Certified correlations of the spin-1 Heisenberg chain

Each site n ∈ ℤ has a spin Sₙ of length 1 (ħ = 1), and

H = Σₙ Sₙ·Sₙ₊₁.

Bound the mean of O = Sₙ·Sₙ₊₂, averaged over n, in every ground state, and then other correlations.

Bounds are rounded outwards (lower ones down, upper ones up). Widths come from the printed bounds.

The spectrum of O runs from −2 to 1. A matrix-product state of bond dimension χ = 48 has energy at most U = −1.4014 per site. A ground state of H is a trial state for H + tΣₙO, so if that operator's energy is at least L(t), then t⟨O⟩ ≥ L(t) − U.

For t = 0.25, that operator is the sum of the translates of

K = 0.5 S₁·S₂ + 0.5 S₂·S₃ + 0.25 S₁·S₃.

The sectors of K begin at −1.25 for total spin 0, −1.25 for 1, −0.25 for 2 and 1.25 for 3. So ⟨O⟩ ≥ (−1.25 + 1.4014)/0.25 ≥ 0.605.

Averaged over translations, any state's density matrix on S₁…S₆ has equal marginals on its first and last five spins. Minimizing the energy over all such matrices, at round values of t picked with hindsight from the optimization below, gives:

t | L(t) | ⟨O⟩
−2 | −3.362 | ≤ 0.981
−1 | −2.378 | ≤ 0.977
−0.5 | −1.896 | ≤ 0.990
0.1 | −1.3518 | ≥ 0.496
0.2 | −1.2730 | ≥ 0.642
0.5 | −1.170 | ≥ 0.462

With t optimized for each side, and shown rounded, the interval closes as follows. Each row rests on separate certificates, which are not printed. At infinite t, H drops out, which leaves a bound on O alone, such as an end of its spectrum. Widths are fractions of the operator's spectral range.

cluster | L(0) | best t (lower, upper) | ⟨O⟩ | width | time
S₁S₂S₃ | −1.50001 | 0.25, −∞ | 0.605 to 1 | 13% | 0.04 s
S₁…S₄ | −1.50001 | 0.279, −∞ | 0.646 to 1 | 12% | 0.07 s
S₁…S₅ | −1.437 | 0.269, −1.06 | 0.658 to 0.977 | 11% | 0.1 s
S₁…S₆ | −1.437 | 0.269, −1.06 | 0.658 to 0.977 | 11% | 0.2 s

Without any U, S₁…S₆ allows −1.501 to 1; with U = −0.99999 (χ = 1), −0.339 to 1; with U = −1.348 (χ = 2), 0.470 to 1; with U = −1.373 (χ = 4), 0.557 to 0.994.

The same method bounds other means. The last two columns, from the density matrix that gives L(0) and from the trial state, are uncertified.

operator | spectral range | proved on S₁…S₆ | width | at L(0) | trial state
(Sₙ·Sₙ₊₁)² | 3 | 2.232 to 2.709 | 16% | 2.502 | 2.371
Sₙ·Sₙ₊₂ | 3 | 0.658 to 0.977 | 11% | 0.865 | 0.751
Sₙ·Sₙ₊₃ | 3 | −1.150 to −0.472 | 23% | −0.858 | −0.576
Sₙ·Sₙ₊₄ | 3 | 0.315 to 0.977 | 22% | 0.865 | 0.416